Bounding H² instead of H: five Pauli strings on three qubits

Each site has a spin ½ with Pauli matrices X, Y, Z, and a string is a product of these. Enclose the lowest eigenvalue E₀ of
  (a) H = −2X₁X₂ − 4Z₁X₂ − 3Y₁Z₂ + Y₁Z₂Z₃ − 3X₁X₂Y₃
  (b) H = −2X₁X₂ + 2Z₁X₂ − 3Y₁Z₂ − 2Y₁Z₂Z₃ − 4X₁X₂Y₃

Bounds are rounded outwards (lower ones down, upper ones up). Percentages come from the rounded numbers as printed.

(a) A sum Σ aP of mutually anticommuting strings squares to Σ a², so it is at least −√(Σ a²). Splitting the terms into such groups,
  −2X₁X₂ − 4Z₁X₂ ≥ −√(4 + 16) = −2√5
  Y₁Z₂Z₃ − 3X₁X₂Y₃ ≥ −√(1 + 9) = −√10
  −3Y₁Z₂ ≥ −3
and E₀ ≥ −3 − 2√5 − √10 ≥ −10.6345.

In H², only commuting pairs leave cross terms:
  2(−2X₁X₂)(−3Y₁Z₂) = 12Z₁Y₂
  2(−2X₁X₂)(Y₁Z₂Z₃) = −4Z₁Y₂Z₃
  2(−2X₁X₂)(−3X₁X₂Y₃) = 12Y₃
  2(−4Z₁X₂)(−3Y₁Z₂) = −24X₁Y₂
  2(−4Z₁X₂)(Y₁Z₂Z₃) = 8X₁Y₂Z₃
  2(−3Y₁Z₂)(Y₁Z₂Z₃) = −6Z₃
  2(−3Y₁Z₂)(−3X₁X₂Y₃) = 18Z₁Y₂Y₃
So H² = 39 + 12Z₁Y₂ − 4Z₁Y₂Z₃ + 12Y₃ − 24X₁Y₂ + 8X₁Y₂Z₃ − 6Z₃ + 18Z₁Y₂Y₃.

Grouping again,
  −24X₁Y₂ − 4Z₁Y₂Z₃ + 18Z₁Y₂Y₃ ≤ √(576 + 16 + 324) = 2√229
  12Z₁Y₂ + 8X₁Y₂Z₃ ≤ √(144 + 64) = 4√13
  −6Z₃ + 12Y₃ ≤ √(36 + 144) = 6√5
Thus H² ≤ 39 + 6√5 + 4√13 + 2√229 and E₀ ≥ −9.8542.

For an upper bound, take the state (unnormalized, with Z = 1 on ↑):
  (2 − 2i)|↑↑↑⟩ + (3 + 4i)|↑↑↓⟩ + (3 + i)|↑↓↑⟩ + 5i|↑↓↓⟩ + (2 + 2i)|↓↑↑⟩ + (−4 + 3i)|↓↑↓⟩ + (1 − 3i)|↓↓↑⟩ + 5|↓↓↓⟩ on sites 1, 2 and 3, with ⟨X₁X₂⟩ = ⟨X₁X₂Y₃⟩ = 23/34, ⟨Y₁Z₂⟩ = 1, ⟨Z₁X₂⟩ = 12/17, ⟨Y₁Z₂Z₃⟩ = −8/17
This gives ⟨H⟩ = −2·(23/34) − 4·(12/17) − 3 − 8/17 − 3·(23/34) = −329/34 ≤ −9.6764.

Hence −9.8542 ≤ E₀ ≤ −9.6764, a gap of 1.8% of the trial energy's depth below the spectrum's mean (at 0). Numerically (uncertified) E₀ ≈ −9.7057, so the lower bound has 84% of the slack.

(b) Grouping the terms,
  −2X₁X₂ + 2Z₁X₂ ≥ −√(4 + 4) = −2√2
  −2Y₁Z₂Z₃ − 4X₁X₂Y₃ ≥ −√(4 + 16) = −2√5
  −3Y₁Z₂ ≥ −3
and E₀ ≥ −3 − 2√2 − 2√5 ≥ −10.3006.

The cross terms are
  2(−2X₁X₂)(−3Y₁Z₂) = 12Z₁Y₂
  2(−2X₁X₂)(−2Y₁Z₂Z₃) = 8Z₁Y₂Z₃
  2(−2X₁X₂)(−4X₁X₂Y₃) = 16Y₃
  2(2Z₁X₂)(−3Y₁Z₂) = 12X₁Y₂
  2(2Z₁X₂)(−2Y₁Z₂Z₃) = 8X₁Y₂Z₃
  2(−3Y₁Z₂)(−2Y₁Z₂Z₃) = 12Z₃
  2(−3Y₁Z₂)(−4X₁X₂Y₃) = 24Z₁Y₂Y₃
So H² = 37 + 12Z₁Y₂ + 8Z₁Y₂Z₃ + 16Y₃ + 12X₁Y₂ + 8X₁Y₂Z₃ + 12Z₃ + 24Z₁Y₂Y₃.

Grouping again,
  12X₁Y₂ + 8Z₁Y₂Z₃ + 24Z₁Y₂Y₃ ≤ √(144 + 64 + 576) = 28
  12Z₁Y₂ + 8X₁Y₂Z₃ ≤ √(144 + 64) = 4√13
  12Z₃ + 16Y₃ ≤ √(144 + 256) = 20
Thus H² ≤ 85 + 4√13 and E₀ ≥ −9.9711.

For an upper bound, take the state:
  6|↑↑↑⟩ + (−1 + 3i)|↑↑↓⟩ + (−3 + 5i)|↑↓↑⟩ + (−3 − i)|↑↓↓⟩ + 6i|↓↑↑⟩ + (−3 − i)|↓↑↓⟩ + (5 + 3i)|↓↓↑⟩ + (−1 + 3i)|↓↓↓⟩ on sites 1, 2 and 3, with ⟨X₁X₂⟩ = 8/9, ⟨Y₁Z₂⟩ = 1, ⟨Z₁X₂⟩ = −2/5, ⟨X₁X₂Y₃⟩ = 4/5, ⟨Y₁Z₂Z₃⟩ = 5/9
This gives ⟨H⟩ = −2·(8/9) + 2·(−2/5) − 3 − 2·(5/9) − 4·(4/5) = −89/9 ≤ −9.8888.

Hence −9.9711 ≤ E₀ ≤ −9.8888, a gap of 0.83% of the trial energy's depth below the spectrum's mean (at 0). Numerically E₀ ≈ −9.8990, so the lower bound has 88% of the slack.